Moment hierarchy for the spin-1 Heisenberg model on a bond-depleted square lattice, J = (1, 0.5, 0.3)

Spins 1 sit on an infinite square lattice with 1/4 of its bonds removed. Its 2D cell has four sites (A, B1, B2, C), and B1(1,0) is B1 shifted by (1,0) cells. Each cell's six bonds form three symmetry classes:
class 1, J₁ = 1: A–B1, A–B2 (making three-site paths)
class 2, J₂ = 0.5: B1–C, B2–C (making three-site paths)
class 3, J₃ = 0.3: A–B1(1,0), A–B2(0,1) (making three-site paths)
H = Σ J Sᵢ·Sⱼ counts each bond once, with ħ = 1. Bound the ground-state energy per site, e.

Bounds and proved ranges are rounded outwards (lower ends down, upper ends up), and a tiny safety margin can shift even round values. Gaps and percentages come from the printed numbers.

Let c₁, c₂, c₃ be the means of ⟨S·S⟩ over each class. Then e = 0.5 c₁ + 0.25 c₂ + 0.15 c₃. Squares give a first bound. Their four-spin terms cancel by S×S = iS, and an unbonded pair is given its extreme S·S.
Let S be A's spin, and L₁ the sum over B1, B2 and L₃ the sum over B1(1,0), B2(0,1). For U = −3.37 S − L₁ − 0.25 L₃ + iS×(L₁ + 0.25 L₃) and V = 3.37 + S·(L₁ + 0.25 L₃),
  0 ≤ U†·U + V² = 34.0707 + 17.22 S·L₁ + 4.8675 S·L₃ + 3L₁² + 1.5 L₁·L₃ + 0.1875 L₃².
On average S·L₁ = 2c₁, S·L₃ = 2c₃, L₁² ≤ 6, L₁·L₃ ≤ 4 and L₃² ≤ 6, so 34.44 c₁ + 9.735 c₃ ≥ −59.1957.
Let S be B1's spin, and L₁ the spin of A, L₂ the spin of C and L₃ the spin of A(−1,0). For U = −3.18 S − 0.98 L₁ − L₂ − 0.28 L₃ + iS×(0.98 L₁ + L₂ + 0.28 L₃) and V = 3.18 + S·(0.98 L₁ + L₂ + 0.28 L₃),
  0 ≤ U†·U + V² = 30.3372 + 15.8172 S·L₁ + 16.08 S·L₂ + 5.1072 S·L₃ + 2.8812 L₁² + 5.88 L₁·L₂ + 1.6464 L₁·L₃ + 3L₂² + 1.68 L₂·L₃ + 0.2352 L₃².
On average S·L₁ = c₁, S·L₂ = c₂, S·L₃ = c₃, L₁² = 2, L₁·L₂ ≤ 1, L₁·L₃ ≤ 1, L₂² = 2, L₂·L₃ ≤ 1 and L₃² = 2, so 15.8172 c₁ + 16.08 c₂ + 5.1072 c₃ ≥ −51.7764.
Multiplying by 0.007252 and 0.01555 and adding gives e ≥ −1.23442 + R, with the remainder R = 0.00429 c₁ − 0.00005 c₂ − 0.00002 c₃ (rounded away from zero). Since c₁ ≥ −2, c₂ ≤ 1 and c₃ ≤ 1, R ≥ −0.00865. So e ≥ −1.2431.

Any state bounds e from above. These repeat a unit along the given cell vectors, perhaps with commuting or disjoint gates on top, so that interval arithmetic can evaluate them on the infinite lattice.
optimized unit | repeated by | e ≤
four unentangled spins | (1,0) (0,1) | −0.9 + 10⁻⁶
four spins with 6 commuting gates exp(−iθSᶻSᶻ), one a bond, in local axes | (1,0) (0,1) | −1.0876
one 8-site cluster | (1,0) (0,2) | −1.1446
two 8-site clusters joined by four 3-site gates | (2,0) (0,2) | −1.1520

The matrix ⟨P†Q⟩ over any list of operators is positive semidefinite in every state. A ground state averaged over symmetries keeps its energy, so entries can be equated under translations and 2 point operations, and many vanish or coincide by spin symmetries and time reversal. Optimizing over the remaining entries, or moments, is a semidefinite program, whose dual certificate is verified in interval arithmetic. Lists are centred on A, B1 and C, with 1 included, and reach is the sum of an operator's sites' distances from the centre, in bonds. For example, with A, B1, B1(1,0) as sites 0 to 2, the matrix's real part, summed over components, includes
P \ Q | S₀ | S₁ | S₂ | iS₀×S₁ | iS₀×S₂
S₀ | 2 | c₁ | c₃ | −c₁ | −c₃
S₁ | c₁ | 2 | ⟨S₁·S₂⟩ | c₁ | 0
S₂ | c₃ | ⟨S₁·S₂⟩ | 2 | 0 | c₃
iS₀×S₁ | −c₁ | c₁ | 0 | 4 − c₁ − ⟨(S₀·S₁)²⟩ | 2⟨S₁·S₂⟩ − Re⟨(S₀·S₁)(S₀·S₂)⟩
iS₀×S₂ | −c₃ | 0 | c₃ | 2⟨S₁·S₂⟩ − Re⟨(S₀·S₁)(S₀·S₂)⟩ | 4 − c₃ − ⟨(S₀·S₂)²⟩

rung | operators added (how many at each centre) | moments | e ≥ | relative gap to −1.1520 | uncertified c₁, c₂, c₃ | seconds
1 | Sᵢ to reach 1 (5+4+3) | 10 | −1.8001 | 56% | −2.00, −2.00, −2.00 | <0.1
2 | Sᵢ to reach 4 (39+36+27) | 141 | −1.8001 | 56% | −2.00, −2.00, −2.00 | <0.1
3 | Sᵢ·Sⱼ on bonds to reach 3 (12+10+6) | 189 | −1.8001 | 56% | −2.00, −2.00, −2.00 | <0.1
4 | Sᵢ×Sⱼ on bonds to reach 5 (26+21+14) | 422 | −1.1892 | 3.2% | −1.43, −1.42, −0.78 | 0.2
5 | rank-2 SᵢSⱼ on bonds to reach 3 (12+10+6) | 422 | −1.1891 | 3.2% | −1.43, −1.42, −0.78 | 0.2
6 | products of spins two steps apart to reach 2 (39+27+12) | 927 | −1.1781 | 2.3% | −1.43, −1.43, −0.70 | 0.7
7 | three-spin products to reach 2 (24+12+4) | 1349 | −1.1770 | 2.2% | −1.43, −1.43, −0.69 | 1
8 | Sᵢ to reach 6 (82+79+66); Sᵢ×Sⱼ on bonds to reach 9 (72+69+54); three-spin products to reach 4 (60+44+24) | 4342 | −1.1723 | 1.8% | −1.43, −1.43, −0.66 | 31
Rank 2 is the symmetric traceless part of the tensor product, and pairs two steps apart get all three products. Three-spin products live on connected triples, as Sᵢ(Sⱼ·Sₖ) and Sᵢ·(Sⱼ×Sₖ). The levels of a two-arm star require 2c₁ ≥ −3, but rungs 1, 2 and 3 have −4.00, −4.00 and −4.00. Rung 4 has −2.86.

Starting from rung 7's −1.1770, each group of operators is either dropped or extended by one shell, and the extensions' gains were used to choose rung 8:
operators | e ≥ if dropped | next reach (how many) | moments | e ≥ if extended
Sᵢ | −1.2002 | 5 (59+55+45) | 1803 | −1.1759
Sᵢ·Sⱼ on bonds | −1.1821 | 5 (26+21+14) | 1531 | −1.1769
Sᵢ×Sⱼ on bonds | −1.1987 | 7 (48+42+30) | 1865 | −1.1754
rank-2 SᵢSⱼ on bonds | −1.1770 | 5 (26+21+14) | 1531 | −1.1770
products of spins two steps apart | −1.1812 | 4 (87+78+48) | 2280 | −1.1762
three-spin products | −1.1781 | 3 (56+40+20) | 1930 | −1.1755
Dropping Sᵢ costs most, 0.0232 or 93% of that rung's gap.

Rung 8 raises the −1.2431 worked out above to −1.1723, with a separate certificate that isn't printed. So −1.1723 ≤ e ≤ −1.1520, which is 0.2520 to 0.2723 below the unentangled state's −0.9. Quantum Monte Carlo on 1024 sites at temperature 1/20 gives an uncertified −1.1600 ± 0.0002, 61% of the way from the lower bound to the upper. Minimizing and maximizing a mean under rung 7 and e ≤ −1.1520 bounds it too.
symmetry-averaged mean | rung 8, uncertified | best trial state | proved range
c₁ | −1.431 | −1.425 | −1.497 to −1.286
c₂ | −1.429 | −1.404 | −1.500 to −1.240
c₃ | −0.661 | −0.591 | −1.037 to −0.222
S·S on A–C (2 steps) | 0.992 | not run | ≥ 0.835
S·S on A–C(1,0) (2 steps) | 0.571 | not run | 0.121 to 0.882
S·S on A–B1(0,1) (3 steps) | −0.512 | not run | −0.939 to −0.006
S·S on A–B1(0,−1) (3 steps) | −0.502 | not run | not run
S·S on A–C(1,1) (4 steps) | 0.473 | not run | not run

At other values of J₃, rung 7 and a state with commuting gates, its repeating unit and angles chosen afresh for each row, give these bounds, beside the rung's uncertified means:
J₃ | e ≥ | e ≤ | relative gap | c₁ | c₂ | c₃ | S·S on A–C
−0.3 | −1.1693 | −1.0793 | 8.3% | −1.45 | −1.43 | 0.57 | 1.00
−0.1 | −1.1294 | −1.0027 | 13% | −1.49 | −1.49 | 0.19 | 1.00
0.1 | −1.1298 | −1.0037 | 13% | −1.49 | −1.49 | −0.21 | 1.00
0.5 | −1.2594 | −1.1825 | 6.5% | −1.36 | −1.39 | −0.93 | 0.98
0.7 | −1.3597 | −1.2860 | 5.7% | −1.29 | −1.36 | −1.06 | 0.97
1.1 | −1.5893 | −1.5117 | 5.1% | −1.18 | −1.32 | −1.21 | 0.95